Handy–Bessis bounds for the well exp(3x) + 2 exp(x) + 2 exp(−x) + 0.1 exp(−2x)

A particle on the whole line has H = p² + V, with V = exp(3x) + 2 exp(x) + 2 exp(−x) + 0.1 exp(−2x) and ħ = 2m = 1. Bound the lowest level, E₀.

Bounds, including derived ones, are rounded outwards (lower ones down, upper ones up). Widths and widening factors come from the printed numbers.

In z = eˣ the potential is z³ + 2z + 2z⁻¹ + 0.1z⁻², and a prime is d/dx = z d/dz. The lowest state has no node, so μₜ = ∫zᵗψ dx are the moments of a positive measure. For a test function h, (H − E)h = R with
  R = −h″ + (z³ + 2z + 2z⁻¹ + 0.1z⁻² − E)h.
At E = E₀, ∫Rψ dx = 0. Taking h = zᵗ for any integer t gives
  μₜ₊₃ + 2μₜ₊₁ − [t² + E]μₜ + 2μₜ₋₁ + 0.1μₜ₋₂ = 0
With μ₀ = 1, in terms of E, μ₁, μ₋₁, μ₂ and μ₋₂,
  μ₃ = E − 2μ₁ − 2μ₋₁ − 0.1μ₋₂
  μ₋₃ = −20 + 10μ₋₁ + 10Eμ₋₁ − 10μ₂ − 20μ₋₂
  μ₄ = −2 + μ₁ + Eμ₁ − 0.1μ₋₁ − 2μ₂
  μ₋₄ = 400 − 10μ₁ − 220μ₋₁ − 200Eμ₋₁ + 200μ₂ + 440μ₋₂ + 10Eμ₋₂

Their Hankel matrix must be positive, also when weighted by z. Where that fails, some h has R > 0, which the integral above forbids at E₀. At E = 5.6,
  h = 1000z² − 6000z + 12000 − 3000z⁻¹ + 300z⁻² + z⁻³
  h″ = 4000z² − 6000z − 3000z⁻¹ + 1200z⁻² + 9z⁻³
  R = 1000z⁵ − 6000z⁴ + 14000z³ − 24600z² + 65900z − 85099 + 43800z⁻¹ − 7678z⁻² + 285.4z⁻³ + 32z⁻⁴ + 0.1z⁻⁵
R is positive for z > 0, with minimum 260 at z ≈ 0.760. As h > 0 too, the local energy E + R/h exceeds E, and E₀ > 5.6 (Barta).
At E = 10,
  h = 40000z³ − 400000z² + 1500000z − 2040000 + 680000z⁻¹ − 84000z⁻² + 4000z⁻³ + z⁻⁴
  h″ = 360000z³ − 1600000z² + 1500000z + 680000z⁻¹ − 336000z⁻² + 36000z⁻³ + 16z⁻⁴
  R = 40000z⁶ − 400000z⁵ + 1580000z⁴ − 3600000z³ + 9360000z² − 21460000z + 24724000 − 11577999z⁻¹ + 2340000z⁻² − 175998z⁻³ − 426z⁻⁴ + 402z⁻⁵ + 0.1z⁻⁶
R is positive for z > 0, with minimum 23000 at z ≈ 0.277. Here h changes sign at z ≈ 0.221 and 2.00. Kept only where h < 0, so that hR < 0, the test function is a trial state of energy below E, so E₀ < 10.
The table has the best bounds found as more moments are used, each with an exactly checked h. Diagonalization guides the search for E. The interval's width is relative to the first excitation energy, E₁ − E₀ ≈ 4.88.

moments | matrix size | E₀ | width | seconds
z⁻³ to z³ | 4 | ≥ 4.7 | — | 0.03
z⁻⁴ to z⁴ | 5 | ≥ 5.0 | — | 0.04
z⁻⁵ to z⁵ | 6 | ≥ 6.0 | — | 0.04
z⁻⁶ to z⁶ | 7 | [6.3, 9.2] | 0.59 | 0.07
z⁻⁷ to z⁷ | 8 | [6.64, 7.7] | 0.22 | 0.07
z⁻⁸ to z⁸ | 9 | [6.88, 7.54] | 0.14 | 0.09
z⁻¹⁰ to z¹⁰ | 11 | [7.01, 7.21] | 0.041 | 0.1
z⁻¹² to z¹² | 13 | [7.056, 7.110] | 0.011 | 0.2
z⁻¹⁴ to z¹⁴ | 15 | [7.0691, 7.084] | 0.0031 | 0.2
z⁻¹⁶ to z¹⁶ | 17 | [7.0725, 7.0765] | 8.2×10⁻⁴ | 0.3

With moments from z⁻¹⁰ to z¹⁰: leaving out the matrix weighted by z widens the interval to [6.85, 9.2], by a factor of 12.

Let E* be the lowest level for V = exp(3x) + exp(x) + 2 exp(−x) + 0.1 exp(−2x). With test functions h,
  R = −h″ + (z³ + z + 2z⁻¹ + 0.1z⁻² − E)h
  μₜ₊₃ + μₜ₊₁ − [t² + E]μₜ + 2μₜ₋₁ + 0.1μₜ₋₂ = 0
  μ₃ = E − μ₁ − 2μ₋₁ − 0.1μ₋₂
  μ₋₃ = −10 + 10μ₋₁ + 10Eμ₋₁ − 10μ₂ − 20μ₋₂
  μ₄ = −2 + μ₁ + Eμ₁ − 0.1μ₋₁ − μ₂
At E = 5,
  h = 4000z² − 20000z + 33000 − 9000z⁻¹ + 1000z⁻² + z⁻³
  h″ = 16000z² − 20000z − 9000z⁻¹ + 4000z⁻² + 9z⁻³
  R = 4000z⁵ − 20000z⁴ + 37000z³ − 65000z² + 162000z − 213599 + 119000z⁻¹ − 23699z⁻² + 1086z⁻³ + 102z⁻⁴ + 0.1z⁻⁵
R is positive for z > 0, with minimum 340 at z ≈ 0.871. Also h > 0, so E* > 5.
At E = 10,
  h = 50000z³ − 500000z² + 1800000z − 2400000 + 770000z⁻¹ − 90000z⁻² + 4000z⁻³ + z⁻⁴
  h″ = 450000z³ − 2000000z² + 1800000z + 770000z⁻¹ − 360000z⁻² + 36000z⁻³ + 16z⁻⁴
  R = 50000z⁶ − 500000z⁵ + 1850000z⁴ − 3850000z³ + 9670000z² − 23285000z + 28324000 − 13179999z⁻¹ + 2564000z⁻² − 178999z⁻³ − 1026z⁻⁴ + 402z⁻⁵ + 0.1z⁻⁶
R is positive for z > 0, with minimum 25000 at z ≈ 0.269. Here h changes sign at z ≈ 0.216 and 2.18, so E* < 10.
Moments from z⁻¹⁶ to z¹⁶ put E* in [6.2856, 6.2888], and E* − E₀ in [−0.7909, −0.7837].